Boundary terms in a cluster bound for the Hubbard model with correlated hopping on the honeycomb lattice at n = 1

Spin-½ electrons move on an infinite two-dimensional lattice with sites A and B in each cell. Each cell's bonds, with the far end's cell offset in brackets, are A–B, B–A(1,0), B–A(0,1). Each site has three bonds.

  H = Σ_bonds [−t T_ij + κ(X_ij + X_ji)] + Σ_sites U d_i,

with T_ij = Σ_σ (c†_iσ c_jσ + h.c.), n_i = n_i↑ + n_i↓, d_i = n_i↑ n_i↓ and X_ij = Σ_σ (c†_iσ c_jσ + h.c.) n_i,−σ. Here t = 1, κ = −0.5 and U = 8. There is n = 1 electron per site, and e is the ground-state energy per site.

Take the cluster A01 B01 A02 B10 A11 B11, with sites numbered 1 to 6 in that order. Sites are named by position, so B10 is site B of cell (1,0). Which equalities between the means of equivalent operators raise its lower bound on e most, once the weights of H's own terms are optimized?

Bounds are rounded outwards (lower ones down, upper ones up). Gaps and percentages come from the printed numbers.

Averaging a ground state over the lattice's symmetries keeps its energy and gives equivalent terms equal means. All sites are equivalent. So if a cluster operator h has the same total coefficient, for each type of term, as one cell of H − μ Σ n_i, then 2e − 2μ = ⟨h⟩, which is at least the lowest level λ of h over all sectors of particle number and Sᶻ. Each bound has its own best μ, and a cluster's means refer to a mixture of the lowest states of h with the right density. The cluster has the bonds 12 23 25 45 56. Equal weights give
  h = −0.6(T_12 + T_23 + T_25 + T_45 + T_56) + (8/3)(d_1 + d_2 + d_3 + d_4 + d_5 + d_6) − 0.3(X_12 + X_21 + X_23 + X_25 + X_32 + X_45 + X_52 + X_54 + X_56 + X_65) − μ[(1/3)(n_1 + n_2 + n_3 + n_4 + n_5 + n_6)],
and e ≥ −1.5023 at μ ≈ 4.16. The largest sector has 400 states. Some of the means that should agree are (uncertified)
  d_1 0.071, d_2 0.165;
  T_12 1.114, T_25 0.681;
  X_12 0.534, X_21 0.583, X_25 0.362;
  n_1 0.985, n_2 1.030.
The optimized weights, at μ = 2.61, round to
  h = −1.78(T_12 + T_23 + T_45 + T_56)/4 − 1.22 T_25 − 0.77(X_12 + X_32 + X_45 + X_65)/4 − 1.53(X_21 + X_23 + X_54 + X_56)/4 − 0.7(X_25 + X_52)/2 + 1.21(d_1 + d_3 + d_4 + d_6)/4 + 14.79(d_2 + d_5)/2 + 0.07(n_1 + n_3 + n_4 + n_6)/4 − 5.29(n_2 + n_5)/2.
With 0, 1, 2, … electrons the lowest levels are about 0.00, −3.96, −6.81, −7.18, −7.578, −7.585, −7.599, −7.44, −7.29, −6.65, −5.91, −1.42, 5.56. The proved minimum gives e ≥ [−7.5987 + 2.61 × 2]/2 ≥ −1.1894.

Upper bounds come from trial states. Uncorrelated sites, filled at random so as to minimize just the on-site terms, have energy 0. A Hartree–Fock state (local spins up to 0.40, hardly any net spin) gives e ≤ −0.7913. Separate strips holding 11/12 of the bonds, in matrix-product states of bond dimension 120, give e ≤ −0.8355. A gap is the distance from a lower bound to −0.8355, relative to the energy 0.8355 gained over the uncorrelated sites.

If operators F and G are equivalent in the lattice, a multiple of F − G may be added to h, and the best one forces ⟨F⟩ = ⟨G⟩. Below, operators are averaged over the permutations generated by (4 6), (1 3) and (1 4)(2 5)(3 6). We write S_i for the spin at i, Y_ij = Σ_σ (c†_iσ c_jσ + h.c.)(n_i,−σ − n_j,−σ)², S_ij = ½ c†_i σ c_j + h.c. (σ being the Pauli matrices) and R_kij = c†_k↑ c†_k↓ (c_i↓ c_j↑ + c_j↓ c_i↑) + h.c. For the five types of operator whose means disagree most, among simple ones on up to three orbitals, imposing just the most violated relation gives
  X_13 − X_24, with mean 0.143: e ≥ −1.1633;
  n_2 S_4·S_6 − n_1 S_3·S_5, with mean 0.080: e ≥ −1.1681;
  S_1·S_3 − S_1·S_5, with mean 0.080: e ≥ −1.1678;
  n_2 S_1·S_3 − n_2 S_1·S_5, with mean 0.080: e ≥ −1.1678;
  n_1 n_5 − n_1 n_3, with mean 0.073: e ≥ −1.1694.
Each step below makes such trials and keeps the best, reoptimizing all coefficients. An arrow is a translation, and ~ another symmetry.
step | F | G | their sites | ⟨F⟩, ⟨G⟩ before | both after | lower bound | its rise as a share of the starting gap
1 | X_13 | X_24 | A01 A02 ~ B01 B10 | 0.144, 0.001 | 0.026 | −1.1633 | 7.4%
2 | S_2·S_15 | S_2·S_13 | B01 A01 A11 ~ B01 A01 A02 | −0.232, −0.335 | −0.257 | −1.1496 | 3.9%
3 | R_215 | R_213 | B01 A01 A11 ~ B01 A01 A02 | 0.158, 0.138 | 0.152 | −1.1450 | 1.3%
4 | R_246 | R_135 | B01 B10 B11 ~ A01 A02 A11 | −0.006, −0.032 | −0.010 | −1.1373 | 2.2%
5 | Y_15 | Y_13 | A01 A11 ~ A01 A02 | 0.001, −0.023 | −0.0003 | −1.1362 | 0.3%
6 | Y_12 | Y_25 | A01 B01 ~ B01 A11 | 0.694, 0.678 | 0.689 | −1.1339 | 0.6%
7 | n_1 n_3 | n_1 n_5 | A01 A02 ~ A01 A11 | 1.005, 0.987 | 0.992 | −1.1322 | 0.5%
8 | T_15 | T_13 | A01 A11 ~ A01 A02 | 0.005, −0.018 | 0.002 | −1.1306 | 0.5%
9 | X_15 | X_13 | A01 A11 ~ A01 A02 | 0.013, 0.002 | 0.005 | −1.1304 | 0.1%

At step 3 the largest mismatch, 0.026 between S_1·S_35 and S_2·S_46, would have gained 0.0020, against 0.0046 for the one kept.

Optimizing the weights of H's terms imposes 5 relations and gives −1.1894. Whole families, with P_ij = c†_i↑ c†_i↓ c_j↓ c_j↑ + h.c., add to that:
family | more relations | lower bound | share of that gap closed
+ d_k S_i·S_j | 4 | −1.1514 | 11%
+ X_ij | 2 | −1.1631 | 7.4%
+ n_k S_i·S_j | 4 | −1.1660 | 6.6%
+ S_i·S_j | 2 | −1.1661 | 6.6%
+ P_ij | 2 | −1.1663 | 6.5%
+ d_k T_ij | 4 | −1.1671 | 6.3%
+ n_i n_j | 2 | −1.1691 | 5.7%
+ n_i d_j | 4 | −1.1692 | 5.7%
+ n_k n_i n_j | 1 | −1.1697 | 5.6%
+ R_kij | 4 | −1.1704 | 5.4%
+ d_i d_j | 2 | −1.1787 | 3.0%
+ S_k·S_ij | 4 | −1.1816 | 2.2%
+ n_k T_ij | 4 | −1.1826 | 1.9%
+ Y_ij | 2 | −1.1838 | 1.6%
+ the families on up to two orbitals together | 17 | −1.1388 | 14%
+ the families on up to three orbitals together | 42 | −1.1261 | 18%
The first eight families' largest mismatches at the optimized weights are d_1 S_2·S_3 0.002 against d_1 S_2·S_5 −0.023; X_13 0.144 against X_24 0.001; n_2 S_4·S_6 0.158 against n_1 S_3·S_5 0.078; S_1·S_3 0.158 against S_1·S_5 0.078; P_15 −0.008 against P_13 −0.081; d_2 T_45 0.110 against d_1 T_23 0.079; n_1 n_5 0.992 against n_1 n_3 0.919; n_1 d_5 0.108 against n_1 d_3 0.072.
The family T_ij, with one relation, gains next to nothing alone and has no row. The last row took 5 s from a warm start, and the nine chosen relations reach 93% of its gain over their starting point.

The gap 0.2906 of the best bound splits among the terms of H by the difference of their uncertified means:
term | coefficient per site | mean in the bound | in the best trial state | part of the gap
d_i | 8 | 0.11649 | 0.08192 | −0.2766
T_ij | −1.5 | 0.91464 | 0.66234 | 0.3785
X_ij | −1.5 | 0.45735 | 0.33161 | 0.1886
These approximate parts add up to 0.2905.

Result: −1.1261 ≤ e ≤ −0.8355, a gap of 35%. The lower bound comes from adding the families on up to three orbitals together, by a separate certificate that is not shown. The best mean-field energy found, −0.7913, is too high by 0.0442 to 0.3348.